Building the Kantorovich potential of three electrons on 9 sites of a triangular lattice

A finite lattice model has three electrons, at most one per site. Along two unit vectors at 60°, the sites are A (2,0), B (3,0), C (2,1), D (3,1), E (0,2), F (1,2), G (2,2), H (3,2), J (0,3):

    A B
     C D
  E F G H
   J

The Coulomb pair energy 60/r is rounded to w = 60, 35, 30, 23, 20 at squared distances r² = 1, 3, 4, 7, 9. The mean occupations are ρ = A 0.2, B 0.3, C 0.3, D 0.4, E 0.2, F 0.3, G 0.4, H 0.6, J 0.3. A plan is a mixture of configurations (lists of occupied sites) with these means, and V is the least mean repulsion of any plan. No quantum state with these occupations has less.

The pair energies are
   B  C  D  E  F  G  H  J
A 60 60 35 30 35 30 23 23
B    60 60 23 30 35 30 20
C       60 35 60 60 35 30
D          23 35 60 60 23
E             60 30 20 60
F                60 30 60
G                   60 35
H                      23

Given any potential u on the sites, call a configuration's repulsion minus its sum of u its net energy. If c is the lowest of the 84 net energies, averaging gives V ≥ c + Σ u_i ρ_i. Start from the Hartree potential Σ_{j≠i} w_ij ρ_j, rounded: u = A 99, B 106, C 133, D 125, E 93, F 120, G 129, H 92, J 87. The lowest is BEG, with c = 88 − 106 − 93 − 129 = −240, so V ≥ −240 + 329 = 89.

If every lowest configuration has at most k electrons in a set S, but ρ(S) > k, raising u on S by δ gains δ(ρ(S) − k), until a fuller configuration ties. Each step scans many sets for an S with a large gain. It lists the configurations that are lowest, then one that ties with them soonest and its present net energy.
1. S = H has ρ = 0.6 but gets none from BEG. BFH has 1 there, at 90 − 106 − 120 − 92 = −228, so δ = 12. Now u = (99, 106, 133, 125, 93, 120, 129, 104, 87), c = −240, V ≥ 96.2.
2. S = DGHJ has ρ = 1.7 but gets 1 from BEG, BFH, CEH. CHJ has 2 there, at 88 − 133 − 104 − 87 = −236, so δ = 4. Now u = (99, 106, 133, 129, 93, 120, 133, 108, 91), c = −244, V ≥ 99.
3. S = ABCDGH has ρ = 2.2 but gets 2 from BEG, BFH, CEH, CHJ. ADG has 3 there, at 125 − 99 − 129 − 133 = −236, so δ = 8. Now u = (107, 114, 141, 137, 93, 120, 141, 116, 91), c = −260, V ≥ 100.6.
4. S = DEFGHJ has ρ = 2.2 but gets 2 from ADG, BEG, BFH, CEH, CHJ. DEG has 3 there, at 113 − 137 − 93 − 141 = −258, so δ = 2. Now u = (107, 114, 141, 139, 95, 122, 143, 118, 93), c = −264, V ≥ 101.

The lowest configurations can now be mixed into ρ, and such a plan attains the bound:
probability | configuration | repulsion | sum of u
0.3 | BFH | 30 + 30 + 30 = 90 | 354
0.3 | CHJ | 35 + 30 + 23 = 88 | 352
0.2 | ADG | 35 + 30 + 60 = 125 | 389
0.2 | DEG | 23 + 60 + 30 = 113 | 377
Hence V = 0.3·90 + 0.3·88 + 0.2·125 + 0.2·113 = 101, which is 63.36 below the mean field, Σ_{i<j} w_ij ρ_i ρ_j = 164.36. Relative to that 63.36, the gap was 19% initially, 7.6% after step 1, 3.2% after step 2 and 0.63% after step 3.

Other starting points would have given:
trial potential | u, rounded | lowest | V ≥ | gap
zero | 0, 0, 0, 0, 0, 0, 0, 0, 0 | AHJ | 69 | 51%
the Fermi–Amaldi potential, 2/3 of Σ_{j≠i} w_ij ρ_j | 66, 70, 89, 83, 62, 80, 86, 61, 58 | BEG | 88.9 | 19%
the potential of ρ less the one unit of charge nearest the site (its own first) | 56, 64, 91, 89, 50, 78, 93, 68, 50 | CHJ | 98.7 | 3.6%